How small can Fm²⁹⁺ be?

The fermium ion Fm²⁹⁺ has 71 electrons and a fixed nucleus, with H = Σᵢ(−½∇ᵢ² − 100/rᵢ) + W (continuum, nonrelativistic, atomic units), where W sums 1/rᵢⱼ over 2485 pairs. What do bounds on energies prove about ⟨Σrᵢ⟩, ⟨Σrᵢ²⟩ and ⟨Σ1/rᵢ²⟩ in an exact ground state, of energy E?

Bounds are rounded outwards (lower ones down, upper ones up), as are the two percentages that pin ⟨Σ1/rᵢ²⟩. The gap and percentages come from the printed numbers.

The Hartree–Fock determinant [Xe] 4f¹⁴ 5d³ ⁴F gives E ≤ −30937. So for an observable A and any number t, a lower bound L on H + tA gives, in the ground state, t⟨A⟩ ≥ L − E ≥ L + 30937. Smearing the 71 electrons to Gaussians of width s lowers their repulsion, and their difference from a screening charge (charges q shaped like exp(−r²/a²)) has a positive Coulomb energy. Dropping that square gives Onsager's inequality W ≥ Σᵢu(rᵢ) − D, with u(r) = maxₛ[Σq erf(r/√(a² + s²))/r − 1/(√(2π)s)] and D = ΣΣqq′/√(π(a² + a′²)). That leaves independent electrons, whose lowest levels we add up. At t = 0, (q, a) = (3.1, 0.019), (12.9, 0.068), (31.9, 0.2), (22.9, 0.45) gives D ≤ 9649.64 (the unrounded sum of self-energies near 202, 976, 2030, 465 and cross terms near 639, 555, 178, 2198, 732, 1674). At a few radii, with one term for each Gaussian and the smeared electron's self-energy last, adding the terms as rounded:

r | best s | u(r) | screened charge 100 − ru
0.01 | 0.011 | 149 + 210 + 180 + 57 − 36 = 560 | 94.4
0.02 | 0.013 | 121 + 205 + 179 + 57 − 31 = 531 | 89.4
0.05 | 0.022 | 61.1 + 174.8 + 175.3 + 57.1 − 18.1 = 450.2 | 77.5
0.1 | 0.035 | 31.0 + 120.7 + 163.9 + 56.3 − 11.4 = 360.5 | 64.0
0.2 | 0.059 | 15.5 + 64.4 + 131.6 + 53.5 − 6.8 = 258.2 | 48.4
0.5 | 0.15 | 6.20 + 25.80 + 63.50 + 39.57 − 2.66 = 132.41 | 33.8
1 | 0.36 | 3.10 + 12.90 + 31.88 + 22.58 − 1.11 = 69.35 | 30.7

Lower bounds on the filled levels of −½∇² − 100/r + u are 1s² −4455.77, 2s² −818.04, 2p⁶ −796.90, 3s² −236.99, 3p⁶ −226.00, 3d¹⁰ −204.86, 4s² −85.28, 4p⁶ −79.91, 4d¹⁰ −69.71, 4f¹⁴ −55.49, 5s² −39.82, 5p⁶ −37.41, 5d³ −32.97, so E ≥ −21734.59 − 9649.64 ≥ −31385. That gap, 448 or 1.4% of the upper bound's size, gets divided by t, so t can't be small, while a large t distorts the atom.

The virial theorem puts the kinetic energy at T ≤ 31385. Hardy's inequality gives ⟨Σ1/rᵢ²⟩ ≤ 8T ≤ 251080. Filling oscillator shells, 2 × 1.5 + 6 × 2.5 + 12 × 3.5 + 20 × 4.5 + 30 × 5.5 + 1 × 6.5 = 321.5, gives ⟨Σrᵢ²⟩ ≥ 321.5²/2T ≥ 1.64. Filling hydrogenic ones gives ⟨Σ1/rᵢ⟩ ≤ 2√((2/2 + 8/8 + 18/18 + 32/32 + 11/50)T) ≤ 728, so ⟨Σrᵢ⟩ ≥ 71²/728 ≥ 6.9. Adding tA to the one-electron potential, and refitting the screening, gives, around the best t:

A | t | L | ⟨A⟩
Σ1/rᵢ² | −0.015 | −32244 | ≤ 87134
Σ1/rᵢ² | −0.03 | −33236 | ≤ 76634
Σ1/rᵢ² | −0.07 | −36969 | ≤ 86172
Σ1/rᵢ² | 0.02 | −30394 | ≥ 27150
Σ1/rᵢ² | 0.05 | −29148 | ≥ 35780
Σ1/rᵢ² | 0.1 | −27502 | ≥ 34350
Σrᵢ | 150 | −28759 | ≥ 14.5
Σrᵢ | 300 | −26417 | ≥ 15.0
Σrᵢ | 700 | −21037 | ≥ 14.1
Σrᵢ² | 150 | −30400 | ≥ 3.58
Σrᵢ² | 300 | −29615 | ≥ 4.40
Σrᵢ² | 700 | −28030 | ≥ 4.15

With the term 300r², (q, a) = (1.9, 0.015), (6.7, 0.044), (16.4, 0.11), (45.7, 0.26) gives D ≤ 11037.32 and, per electron, the lower bounds 1s² −4418.09, 2s² −784.74, 2p⁶ −762.95, 3s² −204.25, 3p⁶ −193.35, 3d¹⁰ −172.66, 4s² −40.25, 4p⁶ −35.33, 4d¹⁰ −26.48, 4f¹⁴ −15.61, 5s² 40.82, 5p⁶ 42.98, 5g³ 45.77, so H + tA ≥ −18577.55 − 11037.32 ≥ −29615. Hence ⟨Σrᵢ²⟩ ≥ (−29615 + 30937)/300 ≥ 4.40. Compared with t = 0, this filling has 3 more in 5g, with 3 fewer in 5d.

With the term 300r, (q, a) = (2.6, 0.017), (10.5, 0.057), (28.7, 0.16), (29.2, 0.29) gives D ≤ 11520.72 and, per electron, the lower bounds 1s² −4396.93, 2s² −753.55, 2p⁶ −733.77, 3s² −158.11, 3p⁶ −148.58, 3d¹⁰ −130.92, 4s² 21.18, 4p⁶ 25.45, 4d¹⁰ 32.89, 4f¹⁴ 41.41, 5s² 108.94, 5p⁶ 110.75, 5g³ 112.78, so H + tA ≥ −14896.06 − 11520.72 ≥ −26417. Hence ⟨Σrᵢ⟩ ≥ (−26417 + 30937)/300 ≥ 15.0.

The term −0.03/r² lowers the effective l of s states to √(¼ − 0.06) − ½ = −0.064. Then (q, a) = (2.9, 0.017), (12.3, 0.064), (30.6, 0.19), (24.9, 0.43) gives D ≤ 9745.91 and, per electron, the lower bounds 1s² −5148.97, 2s² −891.35, 2p⁶ −816.23, 3s² −253.83, 3p⁶ −230.16, 3d¹⁰ −206.63, 4s² −90.06, 4p⁶ −81.07, 4d¹⁰ −70.17, 4f¹⁴ −55.63, 5s² −41.41, 5p⁶ −37.81, 5d³ −33.14, so H + tA ≥ −23489.10 − 9745.91 ≥ −33236. Hence ⟨Σ1/rᵢ²⟩ ≤ (−33236 + 30937)/(−0.03) ≤ 76634.

For comparison, per electron in the determinant's (not canonical) orbitals:

subshell | ⟨1/r²⟩ | ⟨r⟩ | ⟨r²⟩
1s | 19813 | 0.0151 | 0.000305
2s | 2263 | 0.0630 | 0.00465
2p | 757 | 0.0531 | 0.00340
3s | 541 | 0.156 | 0.0276
3p | 181 | 0.147 | 0.0250
3d | 107 | 0.127 | 0.0188
4s | 155 | 0.325 | 0.118
4p | 51.8 | 0.322 | 0.118
4d | 29.5 | 0.315 | 0.114
4f | 18.7 | 0.295 | 0.0998
5s | 49.5 | 0.616 | 0.421
5p | 16.6 | 0.628 | 0.439
5d | 9.23 | 0.651 | 0.475
sum over all 71 | 53336 | 19.8 | 8.81

So ⟨Σ1/rᵢ²⟩, of which 1s supplies 74%, is pinned between 67% and 144% of the determinant's value. The bound on ⟨Σrᵢ⟩ reaches 76% (from T alone, 35%), and that on ⟨Σrᵢ²⟩, of which 5p supplies 30%, reaches 50% (from T alone, 19%). Neither gets an upper bound, since for t < 0 the energy is unbounded below.